Quantum Max Cut on a graph with 9 vertices and 11 edges

On 9 qubits, hᵢⱼ = (1 − SWAPᵢⱼ)/2 projects on a singlet. Bound the top eigenvalue λ of Σ hᵢⱼ over the 11 edges 1–2, 1–8, 2–3, 3–4, 4–5, 5–6, 5–8, 5–9, 6–7, 7–8, 8–9.

Bounds are rounded outwards (lower ones down, upper ones up). Percentages come from the printed bounds, and the share of λ that the matching achieves is rounded down.

Any state's score bounds λ from below. A maximum cut, {1,3,5,7,9} | {2,4,6,8}, misses 5–9, and scores 10/2 as a product state. Singlets on the matching 1–8, 3–4, 5–9, 6–7 leave 1/4 on the other edges, and score 4 + 7/4 = 5.75.

From above, a star of d edges has Σh ≤ (d+1)/2, so the positive parts of 2⟨h⟩ − 1 form a fractional matching. Its dual, yᵢ + yⱼ ≥ 1 with y = 1/2 on every vertex, gives λ ≤ (11 + 4.5)/2 = 7.75.

Squares of Hermitian operators are nonnegative, and expand by h² = h and {hᵢⱼ, hᵢₖ} = (hᵢⱼ + hᵢₖ − hⱼₖ)/2. Images are under (1 4)(2 3)(5 8)(6 7).
  (3 − 2(h₁₂ + h₁₈))² = 9 − 6(h₁₂ + h₁₈) − 2h₂₈, weight 8, 2 images
  (3 − 2(h₁₂ + h₂₃))² = 9 − 6(h₁₂ + h₂₃) − 2h₁₃, weight 8, 2 images
  (3 − 2(h₅₆ + h₆₇))² = 9 − 6(h₅₆ + h₆₇) − 2h₅₇, weight 8, 2 images
  (10 − 5(h₁₈ + h₇₈) − 2h₅₈ − 4h₈₉)² = 100 − 47.5(h₁₈ + h₇₈) − 22h₅₈ − 40h₈₉ − 5(h₁₅ + h₅₇) − 12.5h₁₇ − 10(h₁₉ + h₇₉) − 4h₅₉, weight 1, 2 images
  (3 − 2(h₅₈ + h₅₉ + h₈₉))² = 9 − 6(h₅₈ + h₅₉ + h₈₉), weight 9
The weighted sum is ≥ 0, with constant 2×8×9 + 2×8×9 + 2×8×9 + 2×100 + 9×9 = 713. Dropping non-edges, each coefficient of −h should reach 96:
  1–2, 3–4: 2×8×6 = 96
  1–8, 4–5: 8×6 + 47.5 = 95.5, short by 0.5 each
  2–3: 2×8×6 = 96
  5–6, 7–8: 8×6 + 47.5 = 95.5, short by 0.5 each
  5–8: 2×22 + 9×6 = 98
  5–9, 8–9: 4 + 40 + 9×6 = 98
  6–7: 2×8×6 = 96
Since h ≤ 1, λ ≤ (713 + 2)/96 < 7.4480.

Diagonalization certifies 6.80452 ≤ λ ≤ 6.80453. Measured from the lower end, the stars are 14% off and these squares 9.5%. At level k of a hierarchy, a semidefinite program finds the best sum of squares of degree-k polynomials in Paulis or swaps:
  Pauli level 1 (20 moments): λ ≤ 9.7418, 43% off
  swap level 1 (218 moments): λ ≤ 6.9648, 2.4% off
  Pauli level 2 (218 moments, 0.1 s): λ ≤ 6.8561, 0.76% off
  swap level 1 plus products of two edges (498 moments, 0.4 s): λ ≤ 6.80453, <0.001% off

Uncertified ⟨h⟩ at swap level 1 (in brackets, the top eigenstate), for one edge of each symmetry class: 0.77 (0.75) on 1–2, 0.65 (0.63) on 1–8, 0.66 (0.68) on 2–3, 0.64 (0.65) on 5–6, 0.47 (0.55) on 5–8, 0.47 (0.38) on 5–9, 0.79 (0.76) on 6–7. The relaxation puts 12.109 on the 36 pairs within {1…9}, where a total spin ≥ 1/2 allows (9 − 1)(9 + 3)/8 = 12. That constraint alone gives 6.9559, closing 6% of the gap.

Total spin 9/2 scores 0. For each lower total spin S, the top eigenvalue, and its bound from swap level 1 with ⟨hS²⟩ = S(S+1)⟨h⟩ imposed:
  S = 7/2, irrep [8,1], dimension 9 − 1 = 8: x/2 ≈ 2.838, where x⁴ − 13x³ + 58x² − 104x + 61 = 0; bound 2.839
  S = 5/2, irrep [7,2], dimension 36 − 9 = 27: 4.725; bound 4.864
  S = 3/2, irrep [6,3], dimension 84 − 36 = 48: 6.161; bound 6.329
  S = 1/2, irrep [5,4], dimension 126 − 84 = 42: 6.805; bound 6.941
Only S = 1/2 has a bound reaching λ.

By the printed squares alone, the matching achieves 5.75/7.4480 ≥ 77.2% of λ. With an integral matching the star formula would read (11 + 4)/2 = 7.5, and the squares prove that too.